A dilute three-dimensional Bose gas with a hard core and one repulsive step

Spinless bosons fill space, with ħ = mass = 1 and a pair potential v(r) that is infinite for r < 0.3, 4 up to r = 1 and 0 beyond. We bound the ground-state energy per particle, e, in the thermodynamic limit, at the densities n = 0.00002, n = 10⁻⁷, n = 10⁻¹¹ and n = 10⁻²⁰.

Bounds on e are rounded outwards (lower ones down, upper ones up), and the gaps between them come from the printed numbers. Each k² is rounded down.

Solve ∇²f = vf outwards, with sinh(κr)/r and cosh(κr)/r, κ = √v: κ = 2 gives f′/f = 1.259 at r = 1. Matching 1 − a/r gives the scattering length a = 1.259/2.259 = 0.5573. Energies marked * are in units of the dilute limit, 2πna.

Dyson's lemma. If −∇²f + vf = k²f has f > 0 and f′ ≥ 0 up to R, then integrating along rays in the other particles' Voronoi cells gives H ≥ k²X/2, where X counts the particles with a neighbour within R. The others form a packing, so their share is at most √2/(nR³) (Hales), and e ≥ k²(1 − share)/2.

From above, take such an f with f′(b) just above 0, scaled to 1 from b on. Its product over pairs has e = (n/2)∫g(v − ½∇²ln f) (Jackson–Feenberg). The bracket is nonnegative, and as f ≤ 1 the pair distribution obeys g ≤ f²/(1 − h)², with h = n∫(1 − f²). So e ≤ e₂/(1 − h)², where e₂ = (n/2)∫(f′² + vf²).

Quantity | n = 0.00002 | n = 10⁻⁷ | n = 10⁻¹¹ | n = 10⁻²⁰
na³ | 3.46×10⁻⁶ | 1.73×10⁻⁸ | 1.73×10⁻¹² | 1.73×10⁻²¹
R | 51 | 310 | 7000 | 7×10⁶
k² | 0.0000128 | 5.63×10⁻⁸ | 4.87×10⁻¹² | 4.87×10⁻²¹
packed share | 0.533 | 0.475 | 0.412 | 0.412
e* ≥ | 0.0426 | 0.0422 | 0.0408 | 0.0408
b | 20 | 100 | 2000 | 2×10⁶
h | 0.0114 | 0.00141 | 0.0000561 | 5.62×10⁻⁸
e₂* | 1.0344 | 1.0067 | 1.0003 | 1.0000
e* ≤ | 1.0584 | 1.0096 | 1.0005 | 1.0001

Cells (Lieb–Yngvason). In Neumann cells of side ℓ, keep a share η of the kinetic energy, with gap Δ = ηπ²/(2ℓ²), and turn the rest into UX, with U = (1 − η)k²/2. In the constant state |0⟩ of p particles, let q be the chance that a pair is within R, and q₀ ≤ 1 its value without walls. Then ⟨X⟩ ≥ x = p(q/q₀)(1 − (1 − q₀)^(p−1)), and counting pairs gives ⟨X²⟩/⟨X⟩ ≤ w = min(p, p(p − 1)q[2 + (p − 2)(4q₀ + (p − 3)q)]/x). Since X ≥ X|0⟩⟨0|X/⟨X⟩, the cell's energy Eₚ is at least the smaller root of E² − (Δ + Uw)E + ΔUx, and E₁ = 0. If Eₚ ≥ μp − c up to a p at which Eₚ ≥ μp, superadditivity extends that to all p, and e ≥ μ − c/(nℓ³). The tables show a few p, and their x, w and Eₚ* use unrounded inputs.

n = 0.00002: ℓ = 53, R = 18, k² = 0.000303 and η = 0.42 give Δ* = 10.5, U* = 1.25 and q = 0.1084. Take μ* = 0.3584.
p | 2 | 3 | 7 | 10
x | 0.2167 | 0.5969 | 3.046 | 5.288
w | 2.000 | 2.894 | 7.000 | 10.00
Eₚ* | 0.2234 | 0.5807 | 2.376 | 3.585
Eₚ* − μ*p | −0.4934 | −0.4945 | −0.1328 | 0.001
The worst of all p ≤ 10 is p = 3, so e* ≥ 0.3584 − 0.4945/2.97754, which certifies 0.192.

n = 10⁻⁷: ℓ = 340, R = 86, k² = 0.00000265 and η = 0.24 give Δ* = 29.3, U* = 2.88 and q = 0.05011. Take μ* = 0.6197.
p | 2 | 4 | 11 | 17
x | 0.1002 | 0.5615 | 4.101 | 8.479
w | 2.000 | 2.830 | 10.82 | 17.00
Eₚ* | 0.2425 | 1.309 | 6.394 | 10.56
Eₚ* − μ*p | −0.9969 | −1.1698 | −0.4227 | 0.0251
The worst of all p ≤ 17 is p = 4, so e* ≥ 0.6197 − 1.1698/3.9304, which certifies 0.322.

n = 10⁻¹¹: ℓ = 11000, R = 1400, k² = 6.09×10⁻¹⁰ and η = 0.13 give Δ* = 151, U* = 7.57 and q = 0.007452. Take μ* = 1.179.
p | 2 | 6 | 13 | 27 | 41
x | 0.01490 | 0.2197 | 1.109 | 4.704 | 10.37
w | 2.000 | 2.266 | 3.355 | 8.157 | 16.96
Eₚ* | 0.1026 | 1.507 | 7.503 | 29.31 | 52.22
Eₚ* − μ*p | −2.2554 | −5.567 | −7.824 | −2.523 | 3.881
The worst of all p ≤ 41 is p = 13, so e* ≥ 1.179 − 7.824/13.31, which certifies 0.591.

n = 10⁻²⁰: ℓ = 2.6×10⁷, R = 790000, k² = 3.39×10⁻¹⁸ and η = 0.023 give Δ* = 4790, U* = 47.3 and q = 0.0001135. Take μ* = 1.788.
p | 2 | 86 | 173 | 444 | 715
x | 0.0002271 | 0.8258 | 3.344 | 21.76 | 55.60
w | 2.000 | 2.845 | 5.435 | 24.97 | 62.52
Eₚ* | 0.01053 | 38.28 | 154.9 | 989.5 | 2322
Eₚ* − μ*p | −3.56547 | −115.488 | −154.424 | 195.628 | 1043.58
The worst of all p ≤ 715 is p = 173, so e* ≥ 1.788 − 154.424/175.76, which certifies 0.909.

Result | n = 0.00002 | n = 10⁻⁷ | n = 10⁻¹¹ | n = 10⁻²⁰
e* ≥, cells reoptimized for Temple's Ux(Δ − Uw)/(Δ − Ux) | 0.168 | 0.287 | 0.580 | 0.908
best gap/upper bound | 82% | 68% | 41% | 9.1%